When does the tail (r − 1)²/r⁸ outside a hard core first bind in two dimensions, |m| = 1? Pointwise and averaged bounds

Take H = −∇² − g v(r) (ħ = 1, mass ½) in the continuum in two dimensions, with v(r) = (r − 1)²/r⁸ outside a hard core at r = 1, where the wavefunction vanishes. Bound states with |m| = 1 appear at g = g₁, g₂, …. Write the radial function at zero energy as f/r, and bound g₁ by iterating from f₀ = 1 − 1/r. Compare the start 1 − 1/r⁴, and the case of |m| = 2.

Bounds are rounded outwards (lower ones down, upper ones up), and Temple's parameter ρ is rounded down. Errors and gaps come from the printed numbers.

Let h = Gf be the bounded solution of −h″ + h′/r = v f with h(1) = 0. G has a positive kernel and eigenvalues 1/gⱼ, so g₁ lies between the extremes of f/Gf for any positive f (Collatz–Wielandt). Put fₙ₊₁ = Gfₙ.

v f₀ = 1/r⁶ − 3/r⁷ + 3/r⁸ − 1/r⁹
f₁ = 13/5040 − 1/(24r⁴) + 3/(35r⁵) − 1/(16r⁶) + 1/(63r⁷)
f₀/f₁ has an interior minimum just above 275 at r ≈ 2.2, and has its maximum, from the slopes, 1/(1/504) = 504 at r = 1.
v f₁ = 13/(5040r⁶) − 13/(2520r⁷) + 13/(5040r⁸) − 1/(24r¹⁰) + 71/(420r¹¹) − 463/(1680r¹²) + 571/(2520r¹³) − 95/(1008r¹⁴) + 1/(63r¹⁵)
f₂ = 3571/403603200 − 13/(120960r⁴) + 13/(88200r⁵) − 13/(241920r⁶) + 1/(1920r⁸) − 71/(41580r⁹) + 463/(201600r¹⁰) − 571/(360360r¹¹) + 95/(169344r¹²) − 1/(12285r¹³)
f₁/f₂ has an interior minimum just above 289.4 at r ≈ 2.6, and has its maximum, from the slopes, (1/504)/(263/40360320) = 80080/263 ≈ 304.49 at r = 1. Then f₃ and f₄ are found in the same way, but not written out.

G is symmetric, so aᵢ₊ⱼ = ∫₁^∞ v fᵢ fⱼ dr/r depends only on i + j, and each aₖ/aₖ₊₁ is a Rayleigh quotient above g₁.
a₀ = 1/6 − 4/7 + 3/4 − 4/9 + 1/10 = 1/1260 ≈ 0.0007936508
a₁ = 977/363242880 ≈ 2.689660×10⁻⁶, a₀/a₁ = 288288/977 ≈ 295.0747
a₂ ≈ 9.171356×10⁻⁹, a₁/a₂ = 176719760/602589 ≈ 293.2675
a₃ ≈ 3.130038×10⁻¹¹, a₂/a₃ ≈ 293.0110
a₄ ≈ 1.068398×10⁻¹³, a₃/a₄ ≈ 292.9655

Temple's inequality needs a number ρ ≤ g₂. Here Tr G = ∫₁^∞ r v (1 − 1/r²) dr/2 = 3/560 ≈ 0.0053571, so g₁ ≤ a₁/a₂ ≤ 293.3 gives g₂ ≥ 1/(3/560 − 1/293.3) ≥ 513. With ρ = 513, g₁ ≥ (ρaₖ₊₁ − aₖ)/(ρaₖ₊₂ − aₖ₊₁) if the numerator is positive, and k = 0 gives about 0.000586145/(2.01525×10⁻⁶). The row for fₙ gives the extremes of fₙ₋₁/fₙ, and then Temple's lower and Rayleigh's upper bound from the unrounded moments up to a₂ₙ, each pair with its relative gap.

iterate | least ratio | greatest | gap/g₁ | Temple | Rayleigh | gap/g₁
f₁ | 275 | 504 | 78% | 290.8 | 293.27 | 0.84%
f₂ | 289.4 | 305 | 5.3% | 292.904 | 292.966 | 0.021%
f₃ | 291.8 | 294.8 | 1.0% | 292.9516 | 292.95429 | 0.00092%
f₄ | 292.63 | 293.30 | 0.23% | 292.95360 | 292.953737 | 0.000047%

A validated node count gives 292.9537066 < g₁ < 292.9537067, and g₂ ≈ 1279. Measured from the middle of that interval, the last step divided the least ratio's error by 3.6 and Rayleigh's by 19. Knowing g₂ ≥ 1278 would raise Temple's bound at f₂ to 292.9519, and cut its error from 0.017% to 0.00062%.

Starting instead from f₀ = 1 − 1/r⁴:
v f₀ = 1/r⁶ − 2/r⁷ + 1/r⁸ − 1/r¹⁰ + 2/r¹¹ − 1/r¹²
f₁ = 131/27720 − 1/(24r⁴) + 2/(35r⁵) − 1/(48r⁶) + 1/(80r⁸) − 2/(99r⁹) + 1/(120r¹⁰)
f₀/f₁ has its minimum 1/(131/27720) = 27720/131 ≈ 211.60 at r = ∞, and has its maximum, from the slopes, 4/(41/9240) = 36960/41 ≈ 901.46 at r = 1. Indeed f₀ − (27720/131)f₁ = z⁴(1 − z)(2048 − 1120z + 35z² + 35z³ − 658z⁴ + 462z⁵)/262 ≥ 0, with z = 1/r. Then f₂ is found in the same way, but not written out.
a₀ = 1/6 − 2/7 + 1/8 − 1/5 + 4/11 − 1/6 + 1/14 − 2/15 + 1/16 = 13/3696 ≈ 0.003517316
a₁ ≈ 0.000011207037, a₀/a₁ ≈ 313.8489
a₂ ≈ 3.7733407×10⁻⁸, a₁/a₂ ≈ 297.0057
So a₁/a₂ gives g₁ ≤ 297.1, an error of 1.4% instead of 0.11%, and f₁/f₂ lies between 269 and 330, a gap of 21% instead of 5.3%.

For |m| = 2, the radial function is f/r², −h″ + 3h′/r = v f with h(1) = 0, and aᵢ₊ⱼ = ∫₁^∞ v fᵢ fⱼ dr/r³. From f₀ = 1 − 1/r:
v f₀ = 1/r⁶ − 3/r⁷ + 3/r⁸ − 1/r⁹
f₁ = 59/36960 − 1/(32r⁴) + 1/(15r⁵) − 1/(20r⁶) + 1/(77r⁷)
f₀/f₁ has an interior minimum just above 463 at r ≈ 2.5, and has its maximum, from the slopes, 1/(1/1320) = 1320 at r = 1. Then f₂ is found in the same way, but not written out.
a₀ = 1/8 − 4/9 + 3/5 − 4/11 + 1/12 = 1/3960 ≈ 0.0002525253
a₁ = 4877/10781971200 ≈ 4.523292×10⁻⁷, a₀/a₁ = 2722720/4877 ≈ 558.2776
a₂ ≈ 8.3247559×10⁻¹⁰, a₁/a₂ ≈ 543.3543
a₃ ≈ 1.5419908×10⁻¹², a₂/a₃ ≈ 539.8707
a₄ ≈ 2.8612747×10⁻¹⁵, a₃/a₄ ≈ 538.9174
Tr G² = 541/138378240 ≈ 3.9096×10⁻⁶ and g₁ ≤ a₁/a₂ ≤ 543.4 allow ρ = 1382. Temple's quotient at f₂ is about (1.298556×10⁻⁹)/(2.412291×10⁻¹²), so the moments give 538.30 ≤ g₁ ≤ 538.92, while f₁/f₂ lies between 506 and 601. These gaps are 0.12% and 18% of the node count's g₁ ≈ 538.5.